Weighted clusters for the spin-1 bilinear-biquadratic model on the breathing pyrochlore lattice, J = (−1, −0.6), b = 1.5

Spins 1 sit on the infinite breathing pyrochlore lattice. Its 3D cell has four sites (A1 to A4), and A2(0,0,1) is A2 shifted by (0,0,1) cells. Each cell's twelve bonds form two symmetry classes:
class 1, J₁ = −1: A1–A2, A1–A3, A1–A4, A2–A3, A2–A4, A3–A4 (making tetrahedra)
class 2, J₂ = −0.6: A1–A2(0,0,1), A1–A3(0,−1,0), A1–A4(−1,0,0), A2–A3(0,−1,−1), A2–A4(−1,0,−1), A3–A4(−1,1,0) (making tetrahedra)
H = Σ J [Sᵢ·Sⱼ + b (Sᵢ·Sⱼ)²] counts each bond once, with b = 1.5 and ħ = 1. Bound the ground-state energy per site, e.

Bounds are rounded outwards (lower ones down, upper ones up), and a tiny safety margin can shift even round values. Gaps and percentages come from the printed numbers.

Let c₁, c₂ be the means of ⟨S·S⟩ over each class and q₁, q₂ those of ⟨(S·S)²⟩ over each class. Then e = −1.5 c₁ − 0.9 c₂ − 2.25 q₁ − 1.35 q₂. One bond has S·S = −2, −1, 1 at total spin 0, 1, 2, with levels −4, −0.5, −2.5 in class 1; −2.4, −0.3, −1.5 in class 2. Term by term, e ≥ −(3/2) × 4 − (3/2) × 2.4 = −9.6000.

Any state bounds e from above. These repeat a unit along the given cell vectors, perhaps with commuting or disjoint gates on top, so that interval arithmetic can evaluate them on the infinite lattice.
optimized unit | repeated by | e ≤
four unentangled spins | (1,0,0) (0,1,0) (0,0,1) | −7.2 + 10⁻⁶
one 8-site cluster | (1,0,0) (0,1,2) (0,1,0) | −7.3094
two 8-site clusters joined by four 3-site gates | (1,1,1) (1,−1,1) (1,−1,−1) | −7.3212

For Anderson's cluster bound, spread one cell's total couplings, −6 for c₁, −3.6 for c₂, −9 for q₁ and −5.4 for q₂, over the matching terms in a cluster, to make an operator W. Averaged over its symmetry copies, ⟨W⟩ = 4e in the ground state, so e ≥ λ/4 for its lowest eigenvalue λ. The weights can be tuned, and other terms added with weights that cancel over equivalent places, since neither changes that average. These are six of 34 clusters tried with tuned weights, each the best trade-off of bound and simplicity in its size range, except V, picked as a weaker contrast:
I, a class-1 triangle with one of its ten neighbours: A1, A2, A4, A3(0,−1,−1)
II, a class-1 triangle with two of its ten neighbours: A1, A2, A4, A1(0,0,−1), A4(−1,0,−1)
III, A1 with its six neighbours: A1, A2, A3, A4, A2(0,0,1), A3(0,−1,0), A4(−1,0,0)
IV, A1 with its six neighbours and one further site: A1, A2, A3, A4, A2(0,0,1), A3(0,−1,0), A4(−1,0,0), A1(0,0,1)
V, a class-1 bond with four of its eight neighbours and two further sites: A1, A2, A3, A4, A1(0,0,−1), A2(0,0,1), A3(1,−1,0), A4(−1,1,0)
VI, a class-1 bond with its eight neighbours: A1, A2, A3, A4, A1(0,0,−1), A2(0,0,1), A3(0,−1,0), A4(−1,0,0), A3(0,−1,−1), A4(−1,0,−1)

The table has certified lower bounds on e, with the number of free weights in brackets. The gap is from a row's best bound to the best trial state's energy, relative to 2.5212, that state's depth below the infinite-temperature energy −4.8.
cluster | sites | bonds by class | equal weights | tuned weights | added pair terms | added four-site terms | gap | seconds
I | 4 | 3+1 | −8.1748 | −8.0001 (2) | none free | none free | 27% | <0.1
II | 5 | 3+3 | −7.8179 | −7.7268 (4) | none free | none free | 16% | 0.2
III | 7 | 6+6 | −7.6661 | −7.5637 (4) | none free | none free | 9.6% | 0.4
IV | 8 | 7+6 | −7.6916 | −7.5599 (14) | −7.5552 (24) | −7.5552 (69) | 9.3% | 11
V | 8 | 6+4 | −7.6241 | −7.6241 (2) | none free | −7.6241 (3) | 12% | 0.2
VI | 10 | 6+12 | −7.6350 | −7.4997 (10) | −7.4932 (16) | not run | 6.8% | 15
On VI, tuned weights close 43% of the gap from −7.6350 and added pair terms 2.1%. The 7 sites of III beat the 8 of V by 0.0604.

Number the sites of VI from 1 to 10. Each row's terms share its weight evenly.
for | terms | equal weight | mean in a ground state of that W | tuned weight
c₁ | 1–2 | −1 | −0.416 | −8.15
c₁ | 1–3, 1–4, 2–3, 2–4 | −4 | −0.477 | 1.91
c₁ | 3–4 | −1 | −0.580 | 0.24
c₂ | 1–6, 2–5 | −0.6 | −0.147 | −1.87
c₂ | 1–7, 1–8, 2–9, 2–10 | −1.2 | −0.147 | −3.75
c₂ | 5–9, 5–10, 6–7, 6–8 | −1.2 | −0.592 | 1.31
c₂ | 7–8, 9–10 | −0.6 | −0.592 | 0.71
q₁ | 1–2 | −1.5 | 2.409 | −8.99
q₁ | 1–3, 1–4, 2–3, 2–4 | −6 | 2.472 | −0.08
q₁ | 3–4 | −1.5 | 2.580 | 0.07
q₂ | 1–6, 2–5 | −0.9 | 2.022 | −2.57
q₂ | 1–7, 1–8, 2–9, 2–10 | −1.8 | 2.022 | −5.15
q₂ | 5–9, 5–10, 6–7, 6–8 | −1.8 | 2.592 | 1.51
q₂ | 7–8, 9–10 | −0.9 | 2.592 | 0.81
Equal weights let q₂ be 2.022 on 1–7 but 2.592 on the equivalent 7–8. Tuning gives these two terms the weights −1.3 and 0.41, and both means become 2.194 in a mixture of the tuned W's lowest states. For total Sᶻ = 0, 1, 2, 3, 4, W's lowest levels are −29.9989, −29.9968, −29.9060, −29.7913, −29.4883, and no other sector goes below the least of them. With these rounded weights, interval Cholesky factorization proves W ≥ −29.9989, so e ≥ −7.4998. The table's −7.4997 comes from a separate certificate, with the weights tuned to seven decimals.

The best lower bound is the table's entry for VI with added pair terms, whose certificate isn't printed. So −7.4932 ≤ e ≤ −7.3212, which is 0.1212 to 0.2932 below the unentangled state's −7.2.
uncertified mean | optimum of cluster VI | best trial state | difference × coefficient in e
c₁ | −0.3202 | −0.2497 | −0.1058
c₂ | −0.1733 | −0.0593 | −0.1026
q₁ | 2.3201 | 2.2450 | 0.1690
q₂ | 2.1548 | 1.9985 | 0.2110
The last column adds up to 0.1716, which differs from cluster VI's gap of 0.1720 owing to rounding.

Retuning cluster IV, without added terms, at other values of b gives these bounds, beside its uncertified means:
b | e ≥ | c₁ | c₂ | q₁ | q₂
0 | −2.4001 | 1.00 | 1.00 | 1.00 | 1.00
0.5 | −3.6001 | 1.00 | 1.00 | 1.00 | 1.00
1 | −4.8001 | 0.21 | 0.21 | 1.79 | 1.79
2 | −10.3364 | −0.34 | −0.30 | 2.34 | 2.28
2.5 | −13.1192 | −0.35 | −0.30 | 2.35 | 2.28
3.5 | −18.6924 | −0.37 | −0.31 | 2.35 | 2.27
Used as a trial state at another b, the original ground state has energy e + (−1.5 q₁ − 0.9 q₂)(b − 1.5), which can't be below that row's bound. Since e ≤ −7.3212, b = 3.5 gives 1.5 q₁ + 0.9 q₂ ≤ (−18.6924 + 7.3212)/(−2) ≤ 5.686 and b = 1 gives 1.5 q₁ + 0.9 q₂ ≥ (−4.8001 + 7.3212)/0.5 ≥ 5.042.